Raising a lower bound with cutting planes, one fixed square at a time: one C–C π bond and one C–S σ bond of thiirene

Thiirene (C₂H₂S, SMILES C1=CS1, with its heavy atoms numbered from the left). It lies in the yz plane. Bond lengths in Å: C1–C2 1.28; C2–S 1.84. We keep 4 electrons in 6 localized RHF/6-31G orbitals, and freeze the other 26. Filled in the mean field: 1 = σ(C2–S), 2 = πx(C1–C2). Empty: 3 = πx*(C1–C2), 4 = σ*(C2–S), 5 = outer πx(C1–C2), 6 = outer p(C2). Outer orbitals lie beyond the valence shells.

Let a_p and b_p remove an up and a down electron from orbital p, and E_pq = a_p†a_q + b_p†b_q. Then H = Σ h_pq E_pq + ½ Σ (pq|rs) (E_pq E_rs − δ_qr E_ps) is defined by these rounded integrals, with h_pq = h_qp and (pq|rs) = (qp|rs) = (rs|pq). Any others are set to zero. That can drop small repulsion integrals, apart from their mean field, which we add to h. With that and the rounding, this H is only a model of the active space. Energies are in millihartree.
h11 = −1834, h22 = −1617, h33 = −1325, h44 = −1286, h55 = −672, h66 = −526, h14 = −184, h16 = −85, h23 = 114, h25 = 187, h35 = −72, h46 = −119
(11|11) = 514, (11|22) = 357, (11|33) = 366, (11|44) = 479, (11|55) = 344, (11|66) = 357, (22|22) = 470, (22|33) = 478, (22|44) = 369, (22|55) = 398, (22|66) = 338, (33|33) = 506, (33|44) = 384, (33|55) = 409, (33|66) = 349, (44|44) = 488, (44|55) = 363, (44|66) = 373, (55|55) = 406, (55|66) = 349, (66|66) = 370
(12|12) = 14, (13|13) = 13, (14|14) = 127, (16|16) = 33, (23|23) = 146, (24|24) = 11, (25|25) = 58, (34|34) = 15, (35|35) = 65, (45|45) = 11, (46|46) = 66, (56|56) = 17
(11|14) = 32, (11|16) = 32, (11|23) = −63, (11|25) = −55, (11|35) = 50, (11|46) = 85, (22|14) = 81, (22|16) = 26, (22|25) = −77, (22|35) = 35, (22|46) = 66, (33|14) = 91, (33|16) = 34, (33|25) = −95, (33|35) = 41, (33|46) = 76, (44|14) = 55, (44|16) = 54, (44|23) = −75, (44|25) = −71, (44|35) = 68, (44|46) = 97, (55|14) = 92, (55|16) = 29, (55|23) = −73, (55|25) = −60, (55|35) = 59, (55|46) = 73, (66|14) = 91, (66|16) = 29, (66|23) = −72, (66|25) = −50, (66|35) = 54, (66|46) = 71
(12|13) = −12, (12|24) = 10, (12|34) = −13, (12|56) = −10, (13|24) = −11, (13|34) = 13, (13|56) = 10, (14|16) = 31, (14|23) = −56, (14|25) = −38, (14|35) = 45, (14|46) = 63, (16|23) = −19, (16|25) = −26, (16|35) = 27, (16|46) = 36, (23|25) = 14, (23|35) = −72, (23|46) = −41, (24|34) = −12, (25|35) = −36, (25|46) = −39, (34|45) = 10, (34|56) = 11, (35|46) = 43

E₀ is the lowest energy of this finite-basis H for 4 electrons with total spin 0. ⟨H⟩ is linear in the moments γ_pq = ⟨E_pq⟩ and Γ(pq|rs) = ⟨E_pq E_rs⟩ − δ_qr γ_ps, the spin-free one- and two-electron reduced density matrices (RDMs). As H is real, we can take the state to be real, with γ_pq = γ_qp and Γ(pq|rs) = Γ(rs|pq) = Γ(qp|sr). Minimizing ⟨H⟩ over all values of the moments that meet a chosen set of necessary conditions is a semidefinite program, and gives a lower bound (the variational 2-RDM method, or bootstrap).

Our operators are the excitations E_pq, the triplet excitations M_pq = √6 b_p†a_q, the singlet pairs S_pq = b_q a_p + b_p a_q, the triplet pairs T_pq = √6 a_q a_p, the hole pairs S† and T†, and c_p = √2 a_p and c†. The square roots only clear fractions. Averaging a state over all directions of its spin leaves γ and Γ unchanged, so we always do so, for trial states too. Then γ and Γ determine the averages of our operators' products, through ⟨a_p†a_q⟩ = γ_pq/2, ⟨a_p†b_r†b_s a_q⟩ = [2Γ(pq|rs) + Γ(ps|rq)]/6 and ⟨a_p†a_r†a_s a_q⟩ = [Γ(pq|rs) − Γ(ps|rq)]/6, and the same with a and b exchanged.

The N-representability conditions that we impose are:
- Sum rules, two for the number of electrons and one for the total spin: Σ γ_pp = 4, Σ_r Γ(pq|rr) = 3γ_pq and Σ_r Γ(pr|rq) = 0.
- The square O†O has ⟨O†O⟩ ≥ 0 for every real combination O of the operators in a chosen basis, so that their moment matrix ⟨A†B⟩ is positive semidefinite. It has a block for each type of operator, and the constant 1 counts as type E. Complete blocks give the P (S, T), Q (S†, T†) and G (E, M) conditions.

For a cubic operator O, the three-body terms cancel in the anticommutator {O†, O} = O†O + OO†, which we take as its square. So ⟨{O†, O}⟩ ≥ 0 is one more condition on the same moments (Erdahl). Cubic operators in the basis get blocks of their own, with entries ⟨{A†, B}⟩. The blocks Ec and Ma hold the products E_pq c_r (spin 1/2) and M_pq a_r (spin 3/2), and if complete they give the T2 condition. Sc and Ta hold S_pq c_r (spin 1/2) and T_pq a_r (spin 3/2), and give T1. Not all are independent, as S_pq c_r + S_qr c_p + S_rp c_q = 0.

This H is small enough to diagonalize, so we do that first. To make a trial state, we take the main kets of the exact lowest state, and optimize and round their amplitudes. This trial state, which we don't normalize, gives an upper bound. In its kets, pq creates the singlet pair a_p†b_q† + a_q†b_p†, and pp creates a_p†b_p†.
ψ = 1000|11 22⟩ − 205|11 33⟩ − 103|22 44⟩ + 24|33 44⟩ − 23|11 55⟩ − 22|12 34⟩ + 20|14 25⟩ + 19|14 23⟩ − 16|11 25⟩ + 10|16 25⟩ − 10|22 66⟩ + 9|16 22⟩ − 9|22 46⟩ − 8|11 44⟩ − 8|22 33⟩ + 7|14 35⟩ + 6|16 23⟩ + 4|11 35⟩ + 4|14 22⟩ + 3|14 33⟩ + 3|16 35⟩ − 3|23 44⟩ − 3|23 46⟩ + 3|44 55⟩ + 2|12 45⟩ − 2|25 44⟩ − 2|25 46⟩ + 2|33 46⟩ + 2|33 66⟩
Its energy is U ≈ −4574.630, and its correlation energy, counted from its first ket, is 57. The orbitals hold 1.97, 1.91, 0.09, 0.03, 0.00 and 0.00 electrons. By the gap we mean U minus the lower bound, and by a gain or loss a rise or fall of the lower bound. We also use E₀ to judge our progress and decide when to stop.

We start with every linear and quadratic operator in the basis. The bound is then −4576.323.

Instead of enlarging the basis, we now add cutting planes: single conditions ⟨{O†, O}⟩ ≥ 0, in which O has up to 5 terms with fixed coefficients. The most violated cut on a few operators is the lowest eigenvector of their moment matrix at the minimizer. We also try 1 − θ times that matrix plus θ times the trial state's, which favours an O that nearly annihilates ψ. The eigenvectors are scaled and rounded to integers.

If the square averages to −v at the minimizer and to s in ψ, then moving the minimizer a fraction v/(v + s) of the way to ψ satisfies the cut. So its gain has the ceiling gap × v/(v + s). At each step we search the cubic operators for small sets that give a violated cut, and shortlist up to ten by cheap estimates that use ψ. We make their cuts for θ = 0, 0.5, 0.8 and 0.95, and discard any that the minimizer satisfies. We try the rest by solving again, and keep the best. Those that we show or work through are picked afterwards: the winner, and a random sample that favours cuts from the same set. Choices are made before rounding, and ties or very near ties are broken arbitrarily. Gains, losses and computed bounds follow from the rounded gaps, so a very small gain or loss shows as zero. Moments, matrix entries, weights and other diagnostics are each rounded from unrounded values, so they can disagree in the last digits, or show as zero when small. Numbers are computed in floating point unless they are called proved. Proved bounds are rounded outwards, and the windows between them come from the printed numbers, as do percentages. By the minimizer we mean the optimal moments, taken near their analytic centre if they aren't unique.

The dual solution is a certificate: it writes ⟨H⟩ as the bound plus nonnegative terms, such as weighted squares. A term's slack is its value in ψ, so the slacks add up to the gap and show where the bound, or ψ, falls short. In a tight certificate, an operator's square can therefore have a large weight only if the operator nearly annihilates ψ. A certificate's split into squares isn't unique, so squares that we quote in different places can come from different splits.

Step 1. The gap is 1.693. We try 25 cuts, and show 8.
The minimizer has Γ(12|34) = 0.043 (0.037 in ψ; coefficient −26 in ⟨H⟩, counting every term with this moment) and Γ(34|43) = −0.003 (0.001 in ψ; coefficient 15 in ⟨H⟩). For A = M31a3, B = M41a4, C = M32a4 and D = M23a4,
⟨{A†, A}⟩ = 3γ33 − Γ(11|33) − 2Γ(13|31) − 3Γ(33|33) = 0.017
⟨{A†, B}⟩ = −Γ(33|44) − 2Γ(34|43) = −0.0073, ⟨{B†, B}⟩ = 3γ44 − Γ(11|44) − 2Γ(14|41) − 3Γ(44|44) = 0.0013
⟨{A†, C}⟩ = Γ(12|34) − Γ(14|32) = 0.0818, ⟨{B†, C}⟩ = −2Γ(12|34) − Γ(14|32) = −0.0466, ⟨{C†, C}⟩ = 3γ33 − 2Γ(22|33) + Γ(22|44) − Γ(23|32) − Γ(24|42) − 2Γ(33|44) − Γ(34|43) = 0.303
⟨{A†, D}⟩ = Γ(13|24) + 2Γ(14|23) = 0.262, ⟨{B†, D}⟩ = −2Γ(13|24) − Γ(14|23) = −0.15, ⟨{C†, D}⟩ = −3Γ(23|23) = 1.196, ⟨{D†, D}⟩ = 3γ22 − 2Γ(22|33) − 2Γ(22|44) − Γ(23|32) − Γ(24|42) + Γ(33|44) − Γ(34|43) = 5.67
In ψ, these entries are 0.0203; −0.01019, 0.00614; 0.07139, −0.03832, 0.30028; 0.2364, −0.1272, 1.172, 5.658.
θ | O | ⟨{O†, O}⟩ | in ψ | ceiling | gain
0 | 12A − 12B − 8C + D | −4.1 | 0.53 | 1.50 | 0.411
0.5 | 14B − 13A + 9C − D | −5.4 | 0.57 | 1.53 | 0.444
0.8 | 17B − 13A + 9C − D | −6.3 | 0.63 | 1.54 | 0.424
0.95 | 28B + 9C − 6A − D | −8.0 | 0.79 | 1.54 | 0.363
0 | 5 E43c2 − 2 E12c2 | −0.15 | 0.10 | 1.02 | 0.184
0 | 2 E31c4 − 2 E34c1 + E21c1 | −0.079 | 0.023 | 1.31 | 0.354
0 | 5 E34c1 − 2 E21c1 | −0.14 | 0.11 | 0.95 | 0.183
0.8 | 7 M32a3 + M41a3 | −0.32 | 0.066 | 1.40 | 0.291
We keep the square of 14 M41a4 − 13 M31a3 + 9 M32a4 − M23a4. To see why M32a4 and M23a4 go together, note that (M32a4)†|11 33⟩ = −(M23a4)†|11 22⟩. These kets have amplitudes −205 and 1000 in ψ, so they cancel in the adjoint of M32a4 − 0.2 M23a4. Its square averages to 0.058 in ψ, against 0.30 for M32a4 alone.

Step 2. The gap is 1.249. We try 24 cuts, and show 9.
Slack in each block or other part of the certificate, leaving out any that rounds to zero: E 0.73, M 0.14, S 0.12, S† 0.05, T 0.13, cuts 0.08.
The minimizer has Γ(33|44) = 0.012 (0.007 in ψ) and Γ(34|34) = 0.009 (0.005 in ψ; coefficient 15 in ⟨H⟩). For A = E31c4, B = E41c3 and C = E43c1,
⟨{A†, A}⟩ = 2γ33 + Γ(11|44) + 2Γ(13|31) − Γ(33|44) = −0.0032
⟨{A†, B}⟩ = −Γ(34|34) = −0.0092, ⟨{B†, B}⟩ = 2γ44 + Γ(11|33) + 2Γ(14|41) − Γ(33|44) = 0.22
⟨{A†, C}⟩ = −Γ(34|34) = −0.009, ⟨{B†, C}⟩ = −γ44 + Γ(13|31) − Γ(14|41) − Γ(34|43) = −0.12, ⟨{C†, C}⟩ = 2γ44 + Γ(11|33) − Γ(11|44) + 2Γ(34|43) = 0.216
In ψ, these entries are 0.00235; −0.0046, 0.22; −0.0046, −0.117, 0.215.
θ | O | ⟨{O†, O}⟩ | in ψ | ceiling | gain
0 | 8A + B + C | −0.30 | 0.20 | 0.75 | 0.097
0.5 | 10A + B + C | −0.49 | 0.25 | 0.83 | 0.116
0.8 | 12A + B + C | −0.70 | 0.32 | 0.86 | 0.123
0.95 | 14A + B + C | −0.94 | 0.40 | 0.88 | 0.124
0 | 9 E21c4 − 6 E24c1 − 4 E34c4 + 3 E43c4 − 2 E12c4 | −0.86 | 0.66 | 0.71 | 0.079
0.8 | 13 E31c4 − 7 E34c1 + 3 E21c1 + E41c3 + E43c1 | −1.4 | 0.29 | 1.03 | 0.201
0.8 | 14 E31c4 − 8 E34c1 + 3 E21c1 + E43c1 | −1.5 | 0.41 | 0.98 | 0.159
0 | 5 M31a4 + 3 M32a3 + M41a3 | −0.19 | 0.072 | 0.91 | 0.095
0.5 | 40 S13c2 − S34c5 | −6.3 | 1.7 | 0.98 | 0.079
We keep the square of 13 E31c4 − 7 E34c1 + 3 E21c1 + E41c3 + E43c1. Since E34c1 takes an electron from the nearly empty σ*(C2–S), and its adjoint puts an electron into the nearly full σ(C2–S), both nearly annihilate ψ, and its square averages to only 0.017 there.

Step 3. The gap is 1.048. We try 21 cuts, and show 7.
Terms with most slack, taking at most one from each block: the square of E25 + 0.93 E23 − 0.92 E14 − 0.65 E16 + … with weight 131 has 0.26; the square of E31c4 − 0.54 E34c1 + 0.23 E21c1 + 0.08 E41c3 + … with weight 45 has 0.08.
The minimizer has Γ(11|33) = 0.1650 (0.1635 in ψ) and Γ(33|44) = 0.0085 (0.0072 in ψ). For A = M31a4 and B = M41a3,
⟨{A†, A}⟩ = 3γ33 − 2Γ(11|33) + Γ(11|44) − Γ(13|31) − Γ(14|41) − 2Γ(33|44) − Γ(34|43) = −0.0002
⟨{A†, B}⟩ = −3Γ(34|34) = −0.025, ⟨{B†, B}⟩ = 3γ44 + Γ(11|33) − 2Γ(11|44) − Γ(13|31) − Γ(14|41) − 2Γ(33|44) − Γ(34|43) = 0.30
In ψ, these entries are 0.0011; −0.014, 0.30.
θ | O | ⟨{O†, O}⟩ | in ψ | ceiling | gain
0 | 10A + B | −0.22 | 0.13 | 0.66 | 0.013
0.5 | 13A + B | −0.38 | 0.12 | 0.80 | 0.017
0.8 | 16A + B | −0.55 | 0.13 | 0.85 | 0.017
0.95 | 18A + B | −0.66 | 0.15 | 0.85 | 0.017
0.5 | 4 M42a3 + M31a3 + M42a5 | −0.026 | 0.016 | 0.65 | 0.013
0.8 | 5 M31a4 + M42a4 | −0.040 | 0.014 | 0.78 | 0.013
0 | 14 S33c2 − 8 S23c5 + 3 S14c3 − 2 S55c2 + S22c5 | −0.51 | 0.40 | 0.59 | 0.013
We keep the square of 16 M31a4 + M41a3. Since M31a4 takes an electron from the nearly empty σ*(C2–S), and its adjoint puts an electron into the nearly full σ(C2–S), both nearly annihilate ψ, and its square averages to only 0.0011 there.

Step 4. The gap is 1.031. We try 16 cuts, and show 3.
The minimizer has Γ(33|33) = 0.0820 (0.0804 in ψ) and Γ(13|31) = −0.0854 (−0.0841 in ψ; coefficient 13 in ⟨H⟩). For A = M33a4 and B = M11a4,
⟨{A†, A}⟩ = 3γ33 − 3Γ(33|33) − Γ(33|44) − 2Γ(34|43) = 0.0031
⟨{A†, B}⟩ = −Γ(11|33) − 2Γ(13|31) = 0.0058, ⟨{B†, B}⟩ = 3γ11 − 3Γ(11|11) − Γ(11|44) − 2Γ(14|41) = 0.0070
In ψ, these entries are 0.0054; 0.00472, 0.0076.
θ | O | ⟨{O†, O}⟩ | in ψ | ceiling | gain
0 | 3A − 2B | −0.014 | 0.022 | 0.40 | 0.009
0.5 | 3 M11a4 − 3 M33a4 − M33a6 − M44a6 | −0.031 | 0.018 | 0.65 | 0.036
0 | 15 M31a3 + 6 M12a3 − 4 M32a4 + M34a5 | −0.52 | 1.1 | 0.33 | 0.010
We keep the square of 3 M11a4 − 3 M33a4 − M33a6 − M44a6.

Step 5. The gap is 0.995. We try 21 cuts, and show 6.
The minimizer has Γ(22|44) = 0.0486 (0.0465 in ψ) and Γ(12|12) = 0.009 (0.005 in ψ; coefficient 14 in ⟨H⟩). For A = M21a4, B = M21a6 and C = M12a4,
⟨{A†, A}⟩ = 3γ22 − 2Γ(11|22) + Γ(11|44) − Γ(12|21) − Γ(14|41) − 2Γ(22|44) − Γ(24|42) = 0.00178
⟨{A†, B}⟩ = Γ(11|46) − Γ(14|61) − 2Γ(22|46) − Γ(24|62) = −0.0097, ⟨{B†, B}⟩ = 3γ22 − 2Γ(11|22) + Γ(11|66) − Γ(12|21) − Γ(16|61) − 2Γ(22|66) − Γ(26|62) = 0.067
⟨{A†, C}⟩ = −3Γ(12|12) = −0.0265, ⟨{B†, C}⟩ = 0, ⟨{C†, C}⟩ = 3γ11 − 2Γ(11|22) − 2Γ(11|44) − Γ(12|21) − Γ(14|41) + Γ(22|44) − Γ(24|42) = 0.306
In ψ, these entries are 0.00304; −0.0078, 0.065; −0.0139, 0, 0.303.
θ | O | ⟨{O†, O}⟩ | in ψ | ceiling | gain
0 | 12A + 2B + C | −0.27 | 0.29 | 0.48 | 0.010
0.5 | 13A + 2B + C | −0.32 | 0.31 | 0.51 | 0.011
0.8 | 15A + 2B + C | −0.40 | 0.36 | 0.52 | 0.011
0.95 | 16A + 2B + C | −0.44 | 0.40 | 0.52 | 0.011
0.8 | 15 M21a4 + 2 M21a6 − M11a2 + M12a4 | −0.48 | 0.38 | 0.56 | 0.018
0.5 | 16 S11c4 − 5 S23c4 + 2 S11c6 − S22c4 − S33c1 | −0.58 | 0.47 | 0.55 | 0.012
We keep the square of 15 M21a4 + 2 M21a6 − M11a2 + M12a4.

Step 6. The gap is 0.977. We try 24 cuts, and show 7.
The minimizer has Γ(11|23) = 0.0038 (0.0014 in ψ; coefficient −126 in ⟨H⟩) and Γ(11|33) = 0.1647 (0.1635 in ψ). For A = M31a4, B = M21a4, C = M54a6 and D = M41a3,
⟨{A†, A}⟩ = 3γ33 − 2Γ(11|33) + Γ(11|44) − Γ(13|31) − Γ(14|41) − 2Γ(33|44) − Γ(34|43) = 0.00173
⟨{A†, B}⟩ = 3γ23 − 2Γ(11|23) − Γ(12|31) − 2Γ(23|44) − Γ(24|43) = −0.00083, ⟨{B†, B}⟩ = 3γ22 − 2Γ(11|22) + Γ(11|44) − Γ(12|21) − Γ(14|41) − 2Γ(22|44) − Γ(24|42) = 0.0033
⟨{A†, C}⟩ = Γ(13|56) + 2Γ(16|53) = −0.00114, ⟨{B†, C}⟩ = Γ(12|56) + 2Γ(16|52) = −0.0042, ⟨{C†, C}⟩ = 3γ55 − 2Γ(44|55) + Γ(44|66) − Γ(45|54) − Γ(46|64) − 2Γ(55|66) − Γ(56|65) = 0.0082
⟨{A†, D}⟩ = −3Γ(34|34) = −0.0233, ⟨{B†, D}⟩ = −3Γ(24|34) = 0.0008, ⟨{C†, D}⟩ = 0, ⟨{D†, D}⟩ = 3γ44 + Γ(11|33) − 2Γ(11|44) − Γ(13|31) − Γ(14|41) − 2Γ(33|44) − Γ(34|43) = 0.303
In ψ, these entries are 0.00110; 0.00059, 0.0030; −0.00116, −0.0037, 0.0077; −0.0139, 0.0001, 0, 0.298.
θ | O | ⟨{O†, O}⟩ | in ψ | ceiling | gain
0 | 11A + 6B + 4C + D | −0.15 | 0.16 | 0.47 | 0.010
0.5 | 14A + 6B + 5C + D | −0.23 | 0.14 | 0.61 | 0.019
0.8 | 17A + 5C + 4B + D | −0.20 | 0.12 | 0.61 | 0.026
0.95 | 19A + 3C + B + D | −0.066 | 0.11 | 0.37 | 0.008
0.5 | 20 M63a5 + 16 M31a3 + 14 M12a3 − 4 M32a4 − M51a3 | −0.66 | 1.3 | 0.33 | 0.004
0.5 | 8 M32a3 − M22a3 + M41a3 | −0.033 | 0.070 | 0.31 | 0.006
0 | 9 S11c4 − 5 S23c4 + 3 S23c1 + S11c6 − S33c1 | −0.30 | 0.27 | 0.51 | 0.010
We keep the square of 17 M31a4 + 5 M54a6 + 4 M21a4 + M41a3.

Step 7. The gap is 0.951. We try 14 cuts, and show 6.
The minimizer has γ44 = 0.0290 (0.0278 in ψ) and Γ(12|13) = 0.0010 (0.0000 in ψ; coefficient −24 in ⟨H⟩). For A = S11c4, B = S23c4, C = S23c1 and D = S33c1,
⟨{A†, A}⟩ = 8 − 8γ11 − 4γ44 + 4Γ(11|11) + 4Γ(11|44) = 0.00234
⟨{A†, B}⟩ = 4Γ(12|13) = 0.00414, ⟨{B†, B}⟩ = 4 − 2γ22 − 2γ33 − 2γ44 + 2Γ(22|33) + Γ(22|44) + 2Γ(23|32) + Γ(33|44) = 0.0204
⟨{A†, C}⟩ = −2Γ(12|43) − 2Γ(13|42) = −0.00592, ⟨{B†, C}⟩ = −2γ14 + Γ(14|22) + Γ(14|33) = 0.0010, ⟨{C†, C}⟩ = 4 − 2γ11 − 2γ22 − 2γ33 + Γ(11|22) + Γ(11|33) + 2Γ(22|33) + 2Γ(23|32) = 0.0175
⟨{A†, D}⟩ = −4Γ(13|43) = 0.0013, ⟨{B†, D}⟩ = 2Γ(14|32) = −0.0765, ⟨{C†, D}⟩ = −4γ23 + 2Γ(11|23) + 4Γ(23|33) = −0.0096, ⟨{D†, D}⟩ = 8 − 4γ11 − 8γ33 + 4Γ(11|33) + 4Γ(33|33) = 0.417
In ψ, these entries are 0.00258; 0.0002, 0.0197; −0.0036, 0.0013, 0.0163; 0.0001, −0.0696, −0.005, 0.41.
θ | O | ⟨{O†, O}⟩ | in ψ | ceiling | gain
0 | 9A − 5B + 3C − D | −0.18 | 0.34 | 0.33 | 0.003
0.5 | 14A − 5B + 4C − D | −0.34 | 0.53 | 0.37 | 0.004
0.8 | 24A + 6C − 4B − D | −0.39 | 1.2 | 0.233 | 0.001
0.8 | 11 M42a3 + 6 M31a3 + 3 M12a3 − M32a4 | −0.069 | 0.30 | 0.178 | 0.000
0.5 | 23 M63a5 + 16 M12a3 + 16 M31a3 − 4 M32a4 − M51a3 | −0.75 | 1.4 | 0.33 | 0.003
0.5 | 16 S11c4 − 5 S23c4 + 4 S23c1 + 2 S11c6 − S33c1 | −0.65 | 0.43 | 0.57 | 0.011
We keep the square of 16 S11c4 − 5 S23c4 + 4 S23c1 + 2 S11c6 − S33c1.

Step 8. The gap is 0.940. We try 20 cuts, and show 7.
The minimizer has Γ(22|44) = 0.0491 (0.0465 in ψ). For A = M21a4, B = M54a6 and C = M12a4,
⟨{A†, A}⟩ = 3γ22 − 2Γ(11|22) + Γ(11|44) − Γ(12|21) − Γ(14|41) − 2Γ(22|44) − Γ(24|42) = 0.002978
⟨{A†, B}⟩ = Γ(12|56) + 2Γ(16|52) = −0.004264, ⟨{B†, B}⟩ = 3γ55 − 2Γ(44|55) + Γ(44|66) − Γ(45|54) − Γ(46|64) − 2Γ(55|66) − Γ(56|65) = 0.00808
⟨{A†, C}⟩ = −3Γ(12|12) = −0.01923, ⟨{B†, C}⟩ = Γ(12|65) + 2Γ(15|62) = −0.0006, ⟨{C†, C}⟩ = 3γ11 − 2Γ(11|22) − 2Γ(11|44) − Γ(12|21) − Γ(14|41) + Γ(22|44) − Γ(24|42) = 0.309
In ψ, these entries are 0.00304; −0.00368, 0.0077; −0.0139, 0, 0.303.
θ | O | ⟨{O†, O}⟩ | in ψ | ceiling | gain
0 | 14A + 7B + C | −0.094 | 0.17 | 0.33 | 0.007
0.5 | 16A + 8B + C | −0.13 | 0.19 | 0.38 | 0.007
0.8 | 17A + 9B + C | −0.15 | 0.21 | 0.39 | 0.007
0.95 | 18A + 9B + C | −0.16 | 0.22 | 0.40 | 0.007
0.8 | 17 M21a4 + 9 M54a6 − M11a2 + M12a4 | −0.28 | 0.22 | 0.53 | 0.022
0.8 | 17 M33a4 + 2 M21a3 − 2 M31a3 + 2 M31a5 + M51a3 | −0.18 | 0.41 | 0.287 | 0.006
0.8 | 13 M21a4 + 7 M54a6 − 4 M42a4 + M41a3 + M41a5 | −0.25 | 0.28 | 0.44 | 0.003
We keep the square of 17 M21a4 + 9 M54a6 − M11a2 + M12a4.

Step 9. The gap is 0.918. We try 16 cuts, and show 6.
Slack by part: E 0.44, M 0.07, S 0.15, S† 0.02, T 0.06, cuts 0.18.
The minimizer has Γ(33|33) = 0.0817 (0.0804 in ψ) and γ23 = 0.0035 (0.0020 in ψ; coefficient 228 in ⟨H⟩). For A = M32a3, B = M22a3, C = M41a3 and D = M12a4,
⟨{A†, A}⟩ = 3γ33 − Γ(22|33) − 2Γ(23|32) − 3Γ(33|33) = 0.004996
⟨{A†, B}⟩ = 3γ23 − 3Γ(22|23) − 3Γ(23|33) = 0.001424, ⟨{B†, B}⟩ = 3γ22 − 3Γ(22|22) − Γ(22|33) − 2Γ(23|32) = 0.01153
⟨{A†, C}⟩ = −2Γ(12|34) − Γ(14|32) = −0.038798, ⟨{B†, C}⟩ = −2Γ(12|24) − Γ(14|22) = 0.00114, ⟨{C†, C}⟩ = 3γ44 + Γ(11|33) − 2Γ(11|44) − Γ(13|31) − Γ(14|41) − 2Γ(33|44) − Γ(34|43) = 0.30427
⟨{A†, D}⟩ = −2Γ(13|34) − Γ(14|33) = −0.00046, ⟨{B†, D}⟩ = −2Γ(12|34) − Γ(14|32) = −0.0388, ⟨{C†, D}⟩ = 0, ⟨{D†, D}⟩ = 3γ11 − 2Γ(11|22) − 2Γ(11|44) − Γ(12|21) − Γ(14|41) + Γ(22|44) − Γ(24|42) = 0.309
In ψ, these entries are 0.00621; 0.00148, 0.0122; −0.03832, 0.0005, 0.2984; −0.0004, −0.038, 0, 0.30.
θ | O | ⟨{O†, O}⟩ | in ψ | ceiling | gain
0 | 31A − 7B + 4C − D | −0.27 | 1.0 | 0.195 | 0.001
0.5 | 29A − 7B + 4C − D | −0.22 | 0.87 | 0.185 | 0.001
0.8 | 24A − 6B + 3C − D | −0.14 | 0.60 | 0.174 | 0.001
0.5 | 8 M22a3 − 7 M32a3 − 7 M53a5 + M12a4 − M41a3 | −0.11 | 0.10 | 0.48 | 0.009
0.95 | 24 M33a4 + 3 M21a3 + 2 M62a3 + M51a3 | −0.11 | 0.92 | 0.098 | 0.000
0.95 | 10 M31a3 + 6 M33a4 − 5 M53a4 − 3 M32a4 + M34a5 | −0.13 | 0.35 | 0.249 | 0.004
We keep the square of 8 M22a3 − 7 M32a3 − 7 M53a5 + M12a4 − M41a3.

Step 10. The gap is 0.909. We try 12 cuts, and show 5.
The minimizer has Γ(33|33) = 0.0818 (0.0804 in ψ) and Γ(14|32) = −0.0381 (−0.0348 in ψ; coefficient −112 in ⟨H⟩). For A = M33a4, B = M21a3 and C = M51a3,
⟨{A†, A}⟩ = 3γ33 − 3Γ(33|33) − Γ(33|44) − 2Γ(34|43) = 0.00459
⟨{A†, B}⟩ = Γ(12|34) + 2Γ(14|32) = −0.03714, ⟨{B†, B}⟩ = 3γ22 − 2Γ(11|22) + Γ(11|33) − Γ(12|21) − Γ(13|31) − 2Γ(22|33) − Γ(23|32) = 0.310
⟨{A†, C}⟩ = 2Γ(14|35) + Γ(15|34) = −0.0107, ⟨{B†, C}⟩ = 3γ25 − 2Γ(11|25) − Γ(12|51) − Γ(23|35) − 2Γ(25|33) = 0.003, ⟨{C†, C}⟩ = 3γ55 + Γ(11|33) − 2Γ(11|55) − Γ(13|31) − Γ(15|51) − 2Γ(33|55) − Γ(35|53) = 0.25
In ψ, these entries are 0.00538; −0.0331, 0.303; −0.0083, 0.001, 0.25.
θ | O | ⟨{O†, O}⟩ | in ψ | ceiling | gain
0 | 24A + 3B + C | −0.16 | 0.92 | 0.135 | 0.002
0.8 | 16 M33a4 + 3 M21a2 + 3 M31a5 + 2 M21a3 + M51a3 | −0.21 | 0.36 | 0.33 | 0.013
0.5 | 24 M33a4 + 3 M21a3 − 2 M31a3 + M51a3 | −0.23 | 0.88 | 0.188 | 0.004
0.5 | 11 M31a3 + 7 M33a4 − 5 M53a4 − 3 M32a4 + M34a5 | −0.18 | 0.41 | 0.277 | 0.006
0.8 | 3 M31a4 − M32a3 | −0.0023 | 0.0041 | 0.33 | 0.001
We keep the square of 16 M33a4 + 3 M21a2 + 3 M31a5 + 2 M21a3 + M51a3.

With 10 cuts, the bound is −4575.526 and the gap is 0.896. We stop here, because our limited search finds no candidate that gains much, though a wider one might. These are the cuts' weights in the final certificate, and what each is now worth:
step | gain when added | weight now | loss if removed now
1 | 0.444 | 0.11 | 0.135
2 | 0.201 | 0 | 0.000
3 | 0.017 | 0 | 0.000
4 | 0.036 | 1.4 | 0.007
5 | 0.018 | 0 | 0.000
6 | 0.026 | 0.19 | 0.007
7 | 0.011 | 0.034 | 0.015
8 | 0.022 | 0.12 | 0.026
9 | 0.009 | 0.25 | 0.018
10 | 0.013 | 0.12 | 0.013
Putting the cuts' terms into the basis instead (32 more operators), so that the solver can choose the coefficients, leaves a gap of 0.708.

Completing every cubic block would leave a gap of 0.064.

The sum-of-squares certificate for the conditions that we chose, rounded to rational numbers and verified in exact arithmetic, proves E₀ ≥ −4575.526.

With the trial state, we have proved −4575.526 ≤ E₀ ≤ −4574.629, a window of 0.897, or 1.6% of ψ's correlation energy. Our earlier diagonalization gave E₀ ≈ −4574.668, so the lower bound is off by 0.858 and the upper by 0.039.